Extended Bose–Hubbard model on the ABB chain at filling 1

Each site of the infinite ABB chain (the pattern A, B, B repeats) holds any number of bosons, n = b†b. An A site (1/3 of all) has 2 AB bonds, and a B site has 1 AB bond and 1 BB bond.
H = −Σ_AB K_ij − Σ_BB K_ij + (2/3) Σ_AB n_i n_j + (2/3) Σ_BB n_i n_j + Σ u_i, with K_ij = b_i†b_j + h.c. and u = (3/2)n(n − 1), to which B sites add −n.
Bound e, the lowest energy per site at mean density ⟨n⟩ = 1.

Bounds and percentage ranges are rounded outwards (lower ends down, upper ends up). Gaps and other percentages come from the printed numbers.

Anderson's bound writes H as a sum of overlapping cluster Hamiltonians h, each at least its lowest level. Single bonds need no chemical potential here. Each h conserves N = Σ n, so small N can be diagonalized (levels at or near the minimum are rounded down, to certified floors). For the tail of large N, h is bounded by a sum of one-site floors, since ±K_ij ≤ n_i + n_j, and n_i n_j ≥ 0.
An AB bond, from A to B, has h = −K₁₂ + (2/3)n₁n₂ + ½u₁ + ½u₂. On |0, 2⟩, |1, 1⟩, |2, 0⟩ it is [1/2, −√2, 0; −√2, 1/6, −√2; 0, −√2, 3/2]. For N = 0…4 the lowest levels are 0, −1.281, −1.5001, −0.652, 1.267. For whole n the floor is 0.75n² − 1.75n ≥ 2n − 4.5 on A and 0.75n² − 2.25n ≥ 2n − 6 on B, so h ≥ 2N − 10.5, which is at least −0.5 from N = 5 on.
A BB bond has h = −K₁₂ + (2/3)n₁n₂ + ½(u₁ + u₂). On |1, 1⟩, |2, 0⟩ (symmetrized) it is [−1/3, −2; −2, 1/2]. For N = 0…4 the lowest levels are 0, −1.5, −1.9597, −1.355, 0.318. For whole n the floor is 0.75n² − 2.25n ≥ 1.5n − 4.5 on each end, so h ≥ 1.5N − 9, which is at least −1.5 from N = 5 on.
So e ≥ 2/3 × (−1.5001) + 1/3 × (−1.9597) ≥ −1.654.

For the star of bonds around an A site, let h be 0.76u − 0.4n at the centre, plus the mean of 0.26u + 0.2n − 1.04K + 0.68n n_centre over its 2 AB neighbours. For N = 0…8 the lowest levels are 0, −0.973, −1.269, −1.2708, −1.021, −0.54, 0.163, 1.082, 2.213. For whole n the floor is 1.14n² − 2.58n ≥ 0.6n − 2.04 on the centre and 0.195n² − 0.745n ≥ 0.6n − 2.28 on each of 2 tips, so h ≥ 0.6N − 6.6, which is at least −1.2 from N = 9 on.
For the star of bonds around a B site, let h be 0.71u − 0.35n at the centre, plus 0.12u + 0.095n − 0.48K + (49/150)n n_centre for its AB neighbour, plus 0.16u + 0.04n − 0.5K + (1/3)n n_centre for its BB neighbour. For N = 0…5 the lowest levels are 0, −1.408, −1.791, −1.79, −1.506, −0.969, and none is below −0.194 from there to N = 8. For whole n the floor is 1.065n² − 3.105n ≥ 0.705n − 3.36 on the centre, 0.18n² − 0.565n ≥ 0.705n − 2.2 on one tip and 0.24n² − 0.86n ≥ 0.705n − 2.535 on one tip, so h ≥ 0.705N − 8.095, which is at least −1.75 from N = 9 on.
The stars add up to H with u replaced by u − 0.21n, so e ≥ 0.21 + 1/3 × (−1.2708) + 2/3 × (−1.791) ≥ −1.408.

Trial states bound e from above. The best Gutzwiller product of one-site states that was found has probabilities P(0), P(1), … ≈ 0.354, 0.515, 0.122, 0.009, <0.001, … with |⟨b⟩| = 0.84 on A, and 0.176, 0.568, 0.231, 0.024, 0.001, <0.001, … with |⟨b⟩| = 0.97 on B. From its unrounded amplitudes, on-site energy 0.0311, neighbours' interaction 0.6591 and hopping −1.7096 give e ≤ −1.019. Products of clusters of 2 sites, holding 1/2 of the AB bonds and 1/2 of the BB bonds, give −1.104. Matrix-product states of bond dimension 2, 4, 8 and 12 give −1.205, −1.236, −1.240 and −1.240.

In the table, a cluster's bonds first have equal weights within a class, each with its share of its ends. Then each u, n, K_ij and n_i n_j gets its own weight. The chemical potential is optimized for every entry. Sectors up to the listed N are certified one by one, on symmetric states, which hold the lowest level by Perron–Frobenius. An asterisk means that the tail's floor is reached, so a higher N could do better. Gaps from the reweighted bounds to −1.240 are relative to T = 1.77, the size of the hopping energy in the matrix-product state.
clusters | sites | N ≤ | states in the largest sector | e ≥ (equal) | e ≥ (reweighted) | gap | seconds
bonds | 2, 2 | 24 | 25 | −1.654 | −1.627 | 22% | 0.2
stars | 3, 3 | 8 | 45 | −1.430 | −1.407 | 9.4% | 0.2
4 consecutive sites | 4, 4 | 13 | 560 | −1.359 | −1.325 | 4.8% | 2
5 consecutive sites | 5, 5 | 19 | 8855 | −1.328 | −1.295 | 3.1% | 14
6 consecutive sites | 6, 6 | 23 | 98280 | −1.314 | −1.281* | 2.3% | 200

For the 6 consecutive sites, leaving the weights of n, of u or of the bonds unoptimized gives −1.282, −1.304 or −1.307. With all weights free, also making equivalent sites agree on every P(n) up to n = 4 is inconclusive, as that search ended with a weaker bound. Thus −1.281 ≤ e ≤ −1.240, and the Gutzwiller bound is too high by 12% to 15% of T.

With the hopping scaled by s, using reweighted 4 consecutive sites:
s | e ≥ | Gutzwiller e ≤ | its largest |⟨b⟩|
1/4 | −0.127 | −0.002 | 0.38
1/2 | −0.461 | −0.240 | 0.84
3/4 | −0.878 | −0.606 | 0.93
5/4 | −1.788 | −1.456 | 0.99
3/2 | −2.260 | −1.909 | 1.00
2 | −3.220 | −2.841 | 1.00
As e is concave in s, the true hopping energy at s = 1 is at least (−3.22 + 1.24)/1 = −1.98 and at most (−1.24 + 0.461)/0.5 = −1.558.